64 particles with the inverse-cube repulsion 1/r³ in a periodic 2D cell

64 identical classical particles lie in a periodic cell of area 64, which is a square. They and their images interact by v(r) = 1/r³. Enclose e₀, the least value of the energy per particle e.

Bounds, including those on the frustration, are rounded outwards (lower ones down, upper ones up). Gaps come from the printed bounds.

The edges are 8, 8, and the wave exp(2πik·x) with indices (n₁ n₂) has k² = q/64, where q = n₁² + n₂². Take Ewald's split v = s + w with s = ∫ exp(−τr²) τ^(1/2) dτ/Γ(3/2) over τ > π, and let a hat denote the Fourier transform. Then e = b + ½ Σ s(r) + ½ Σ m ŵ(k). The first sum is over a particle's partners and images, averaged over particles, and the second over k ≠ 0, with m = |Σ exp(2πik·x)|²/4096. The constant is b = [ŵ(0) − w(0)]/2 = 4.18879. Both sums are nonnegative, so e₀ ≥ 4.188.

A Bravais lattice fits if its reciprocal basis has integer indices with determinant ±64. The best found are:
basis | q | first three r (partners) | ½ Σ s | ½ Σ m ŵ | e, at most
(8 0) (4 8) | 64, 80 | 1 (2), 1.118 (4), 1.803 (4) | 0.1690 | 0.1094 | 4.4672
(8 0) (3 8) | 64, 73 | 1 (2), 1.068 (2), 1.179 (2) | 0.1736 | 0.1120 | 4.4744
(7 4) (2 −8) | 65, 68 | 1.008 (2), 1.031 (2), 1.231 (2) | 0.1806 | 0.1158 | 4.4852
(5 6) (4 −8) | 61, 80 | 0.976 (2), 1.118 (2), 1.152 (2) | 0.18150 | 0.11583 | 4.4862
The best of 304 numerical descents is lower by 0.0010. A particle's nearest partners average 5.56 at 0.98–1.15, 0.13 at 1.17–1.18, 0.063 at 1.22, 0.063 at 1.25, 0.063 at 1.29 and 0.063 at 1.36, and its verified energy gives e₀ ≤ 4.4662.

Following Delsarte and Yudin, move a function g(x) = Σ g_k cos(2πk·x)/64 from the first sum to the second. Both stay nonnegative if g lies below s summed over images and g_k ≥ −ŵ(k), and the bound rises by [g₀ − g(0)]/2. Linear programs find g, and Taylor bounds on boxes prove the inequality. Gaps are relative to the 0.277 between b and the upper bound. Unused waves have g_k = 0, so their ½ Σ m ŵ is dropped, which is listed for the best trial on the same scale. The relaxed (dual) optimum can give an unused wave an impossible m ≤ −0.002, and the first with k² < 5.5 is named.
q up to | waves | lower bound | gap | dropped | violated | seconds
20 | 68 | 4.215 | 91% | 39% | m(4 3) = −0.35 | 0.2
41 | 136 | 4.306 | 58% | 39% | m(6 3) = −0.39 | 0.4
68 | 220 | 4.340 | 46% | 23% | m(6 6) = −0.028 | 0.4
137 | 436 | 4.4448 | 7.7% | under 0.1% | m(12 0) = −0.19 | 0.5
212 | 672 | 4.4487 | 6.3% | under 0.1% | m(14 5) = −0.012 | 1.0
320 | 1004 | 4.4490 | 6.2% | under 0.1% | m(15 10) = −0.033 | 1.8
So 4.4490 ≤ e₀ ≤ 4.4662.

Some waves of the best certificate, with m averaged over those related by symmetry (uncertified; 0 means zero within the solvers' tolerance):
indices | number | q | k | ŵ | ŵ + g_k | m, relaxed | m, trial
(1 0) | 4 | 1 | 0.125 | 8.24 | 8.97 | 0 | 2×10⁻⁵
(1 1) | 4 | 2 | 0.177 | 6.80 | 7.48 | 0 | 1×10⁻⁵
(2 0) | 4 | 4 | 0.250 | 5.09 | 5.68 | 0 | 2×10⁻⁶
(6 4) | 8 | 52 | 0.901 | 0.130 | 0.0502 | 0 | 0.0038
(7 2) | 8 | 53 | 0.910 | 0.122 | 0.0437 | 0 | 0.0001
(7 3) | 8 | 58 | 0.952 | 0.0893 | 0.020 | 0 | 0.0047
(6 5) | 8 | 61 | 0.976 | 0.0743 | 0.011 | 0 | 0.0050
(8 0) | 4 | 64 | 1.000 | 0.0618 | 0.0016 | 0 | 0.0012
(7 4) | 8 | 65 | 1.008 | 0.0582 | 0.0031 | 0 | 0.10
(8 1) | 8 | 65 | 1.008 | 0.0582 | 0.00014 | 0 | 0.039
(8 2) | 8 | 68 | 1.031 | 0.0486 | 0 | 0.11 | 0.025
(6 6) | 4 | 72 | 1.061 | 0.0382 | 0 | 0.21 | 0.0066
(8 3) | 8 | 73 | 1.068 | 0.0360 | 0 | 0.19 | 0.071
(7 5) | 8 | 74 | 1.075 | 0.0339 | 0 | 0.15 | 0.26
(8 4) | 8 | 80 | 1.118 | 0.0238 | 0 | 0.044 | 0.027
(9 0) | 4 | 81 | 1.125 | 0.0224 | 0 | 0.18 | 0.26
(9 1) | 8 | 82 | 1.132 | 0.0211 | 0 | 0.061 | 0.033
(7 6) | 8 | 85 | 1.152 | 0.0177 | 0.0026 | 0 | 0.0033
(9 2) | 8 | 85 | 1.152 | 0.0177 | 0.00082 | 0 | 0.00089
(8 5) | 8 | 89 | 1.179 | 0.0141 | 0.0044 | 0 | 0.0002
Over all waves, and from unrounded values, the trial's ½ Σ (ŵ + g_k) m is 47% of the gap, with 7% from (7 4), and its pairs' s − g is the rest.

The infinite triangular crystal has e = 4.4464. This cell provably frustrates it, by between 0.0026 and 0.020 per particle.